Random springs in a harmonic face-centred cubic lattice: the zero-point energy

Atoms of mass 1 on an infinite face-centred cubic lattice move in three dimensions. A spring along the unit vector d costs ½K(d·(x_i − x_j))², with K = 1 to first neighbours (6 springs per atom). Independently, with probability 1/5, each spring has its stiffness multiplied by 1/4.
Bound the quantum ground-state energy per atom, e, with ħ = 1.

Bounds and ranges, including those in percent, are rounded outwards (lower ends down, upper ends up). Gaps and other percentages come from the printed bounds.

Let ξ = 1 or 1/4 be the factor on a spring's stiffness, so that ξ_k = ⟨ξᵏ⟩ = 0.85, 13/16, 0.803125, 205/256. With D the force-constant matrix in mass-weighted coordinates, e = ½ tr √D per atom. This is 2.89205 to 2.89263 if every ξ = 1, and 1.44602 to 1.44632 if every ξ = 1/4. It is jointly concave in the ξ's and, as a trace norm, jointly convex in their square roots. By Jensen's inequality, the uniform crystal with ξ = 0.85 gives e ≤ 2.6669, and that with ξ = 0.81 = ⟨√ξ⟩² gives e ≥ 2.6028. The latter is also the energy of two pure domains, up to rounding.

At most μ₀ = 3 modes per atom can have ω > 0. The moments μ_k = tr Dᵏ per atom are sums over closed walks on the springs. Staying on one has the weight K(1/m_i + 1/m_j), and stepping to another at the same atom ±K/m times the cosine of their angle. Using one spring j times brings a factor ξ_j:
μ₁ = 12ξ₁ = 10.2
μ₂ = 24ξ₂ + 36ξ₁² = 45.51
μ₃ = 48ξ₃ + 216ξ₁ξ₂ + 78ξ₁³ = 235.62675
μ₄ = 96ξ₄ + 576ξ₁ξ₃ + 306ξ₂² + 1020ξ₁²ξ₂ + 111ξ₁⁴ ≈ 1328.807

Now 2e sums ω over the modes, and μ_k sums ω²ᵏ. By Hölder's inequality, e ≤ ½√(μ₀μ₁) ≤ 2.7659 and e ≥ ½√(μ₁³/μ₂) ≥ 2.4144. Polynomials that are nonnegative for ω ≥ 0 and have no odd power beyond ω, summed over the modes, do better:
(ω − 1.5)²(ω − 2.5)²(ω² + 8ω + 19.75) = ω⁶ − 20.75ω⁴ + 238.1875ω² − 480ω + 277.734375 ≥ 0, so 960e ≤ 277.734375μ₀ + 238.1875μ₁ − 20.75μ₂ + μ₃, or e ≤ 2.6605.
ω(ω − 1.5)²(ω − 2.5)²(316ω³ + 2528ω² + 7201ω + 7680) = 316ω⁸ − 5597ω⁶ + 36387.25ω⁴ − 129135.9375ω² + 108000ω ≥ 0, so 216000e ≥ 129135.9375μ₁ − 36387.25μ₂ + 5597μ₃ − 316μ₄, or e ≥ 2.5930.

Such polynomials with n double roots need the moments up to μ_2n, and the best roots are Gauss nodes. The moments are exact, from an expansion in the fluctuations of ξ with the listed number of terms.
n | μ_2n/μ_(2n−1) | terms | e ≥ | e ≤ | gap/upper bound | seconds from n − 1 to n
2 | 5.64 | 3567 | 2.595 | 2.658 | 2.4% | 0.01
3 | 6.15 | 77337 | 2.6272 | 2.6468 | 0.74% | 0.3
4 | 6.40 | 1607409 | 2.6364 | 2.6443 | 0.30% | 8
In all, 2.6364 ≤ e ≤ 2.6443.

The random mixture lies 1.2% to 1.6% above two pure domains. At other probabilities, with n = 3:
probability | μ₁ | μ₂ | e ≥ | e ≤ | excess over domains
0.1 | 11.1 | 52.5525 | 2.7564 | 2.7735 | 0.3% to 1.0%
0.25 | 9.75 | 42.140625 | 2.5609 | 2.5817 | 1.1% to 2.1%
0.5 | 7.5 | 26.8125 | 2.2110 | 2.2376 | 1.9% to 3.2%
0.75 | 5.25 | 14.015625 | 1.8330 | 1.8607 | 1.3% to 3.0%
0.9 | 3.9 | 7.5525 | 1.5942 | 1.6183 | 0.2% to 1.8%